Certified correlations of the spin-½ XX J₁–J₂ chain

Each site n ∈ ℤ has a spin Sₙ of length ½ (ħ = 1), and

H = Σₙ [SˣₙSˣₙ₊₁ + SʸₙSʸₙ₊₁ + 0.75 (SˣₙSˣₙ₊₂ + SʸₙSʸₙ₊₂)].

Bound the mean of O = SᶻₙSᶻₙ₊₃, averaged over n, in every ground state, and then other correlations.

Bounds are rounded outwards (lower ones down, upper ones up). Widths come from the printed bounds.

The spectrum of O runs from −0.25 to 0.25. A matrix-product state of bond dimension χ = 48 has energy at most U = −0.2786 per site. A ground state of H is a trial state for H + tΣₙO, so if that operator's energy is at least L(t), then t⟨O⟩ ≥ L(t) − U.

For t = 0.5, that operator is the sum of the translates of

K = 0.2 (Sˣ₁Sˣ₂ + Sʸ₁Sʸ₂) + 0.3 (Sˣ₂Sˣ₃ + Sʸ₂Sʸ₃) + 0.3 (Sˣ₃Sˣ₄ + Sʸ₃Sʸ₄) + 0.2 (Sˣ₄Sˣ₅ + Sʸ₄Sʸ₅) + 0.25 (Sˣ₁Sˣ₃ + Sʸ₁Sʸ₃) + 0.25 (Sˣ₂Sˣ₄ + Sʸ₂Sʸ₄) + 0.25 (Sˣ₃Sˣ₅ + Sʸ₃Sʸ₅) + 0.25 Sᶻ₁Sᶻ₄ + 0.25 Sᶻ₂Sᶻ₅.

The sectors of K begin at −0.323 for total Sᶻ = ±½, −0.180 for ±3/2 and 0.125 for ±5/2. So ⟨O⟩ ≥ (−0.323 + 0.2786)/0.5 ≥ −0.089.

For t = −1, take

K = 0.12 (Sˣ₁Sˣ₂ + Sʸ₁Sʸ₂) + 0.26 (Sˣ₂Sˣ₃ + Sʸ₂Sʸ₃) + 0.24 (Sˣ₃Sˣ₄ + Sʸ₃Sʸ₄) + 0.26 (Sˣ₄Sˣ₅ + Sʸ₄Sʸ₅) + 0.12 (Sˣ₅Sˣ₆ + Sʸ₅Sʸ₆) + 0.18 (Sˣ₁Sˣ₃ + Sʸ₁Sʸ₃) + 0.195 (Sˣ₂Sˣ₄ + Sʸ₂Sʸ₄) + 0.195 (Sˣ₃Sˣ₅ + Sʸ₃Sʸ₅) + 0.18 (Sˣ₄Sˣ₆ + Sʸ₄Sʸ₆) − 0.36 Sᶻ₁Sᶻ₄ − 0.28 Sᶻ₂Sᶻ₅ − 0.36 Sᶻ₃Sᶻ₆.

The sectors of K begin at −0.382 for total Sᶻ = 0, −0.3834 for ±1, −0.271 for ±2 and −0.25 for ±3. So ⟨O⟩ ≤ (−0.384 + 0.2786)/(−1) ≤ 0.106.

Averaged over translations, any state's density matrix on S₁…S₇ has equal marginals on its first and last six spins. Minimizing the energy over all such matrices, at round values of t picked with hindsight from the optimization below, gives:

t | L(t) | ⟨O⟩
−1 | −0.356 | ≤ 0.078
−0.5 | −0.311 | ≤ 0.065
−0.2 | −0.2936 | ≤ 0.075
0.2 | −0.2833 | ≥ −0.024
0.5 | −0.292 | ≥ −0.027
1 | −0.361 | ≥ −0.083

With t optimized for each side, and shown rounded, the interval closes as follows. Each row rests on separate certificates, which are not printed. Widths are fractions of the operator's spectral range.

cluster | L(0) | best t (lower, upper) | ⟨O⟩ | width | time
S₁…S₄ | −0.37501 | 0.80, −1.43 | −0.131 to 0.178 | 62% | 0.05 s
S₁…S₅ | −0.301 | 0.346, −1.1 | −0.078 to 0.126 | 41% | 0.07 s
S₁…S₆ | −0.297 | 0.299, −1.0 | −0.051 to 0.097 | 30% | 0.1 s
S₁…S₇ | −0.2866 | 0.37, −0.45 | −0.016 to 0.063 | 16% | 0.3 s

Without any U, S₁…S₇ allows −0.25 to 0.25; with U = −0.187 (χ = 1), −0.174 to 0.168; with U = −0.258 (χ = 2), −0.067 to 0.095; with U = −0.2723 (χ = 4), −0.032 to 0.075.

The same method bounds other means. The last two columns, from the density matrix that gives L(0) and from the trial state, are uncertified.

operator | spectral range | proved on S₁…S₇ | width | at L(0) | trial state
SˣₙSˣₙ₊₁ + SʸₙSʸₙ₊₁ | 1 | −0.174 to −0.032 | 14% | −0.101 | −0.126
SˣₙSˣₙ₊₂ + SʸₙSʸₙ₊₂ | 1 | −0.328 to −0.140 | 19% | −0.248 | −0.204
SᶻₙSᶻₙ₊₁ | 0.5 | −0.095 to −0.012 | 17% | −0.051 | −0.067
SᶻₙSᶻₙ₊₂ | 0.5 | −0.130 to −0.041 | 18% | −0.090 | −0.070
SᶻₙSᶻₙ₊₃ | 0.5 | −0.016 to 0.063 | 16% | 0.028 | 0.022
SˣₙSˣₙ₊₃ + SʸₙSʸₙ₊₃ | 1 | 0.008 to 0.206 | 20% | 0.124 | 0.081
SᶻₙSᶻₙ₊₄ | 0.5 | −0.053 to 0.054 | 21% | −0.002 | −0.002
SˣₙSˣₙ₊₄ + SʸₙSʸₙ₊₄ | 1 | −0.063 to 0.230 | 29% | 0.080 | 0.063
SᶻₙSᶻₙ₊₅ | 0.5 | −0.091 to 0.054 | 29% | −0.033 | −0.008

The signs of ⟨SᶻₙSᶻₙ₊₃⟩, ⟨SᶻₙSᶻₙ₊₄⟩, ⟨SˣₙSˣₙ₊₄ + SʸₙSʸₙ₊₄⟩ and ⟨SᶻₙSᶻₙ₊₅⟩ stay open.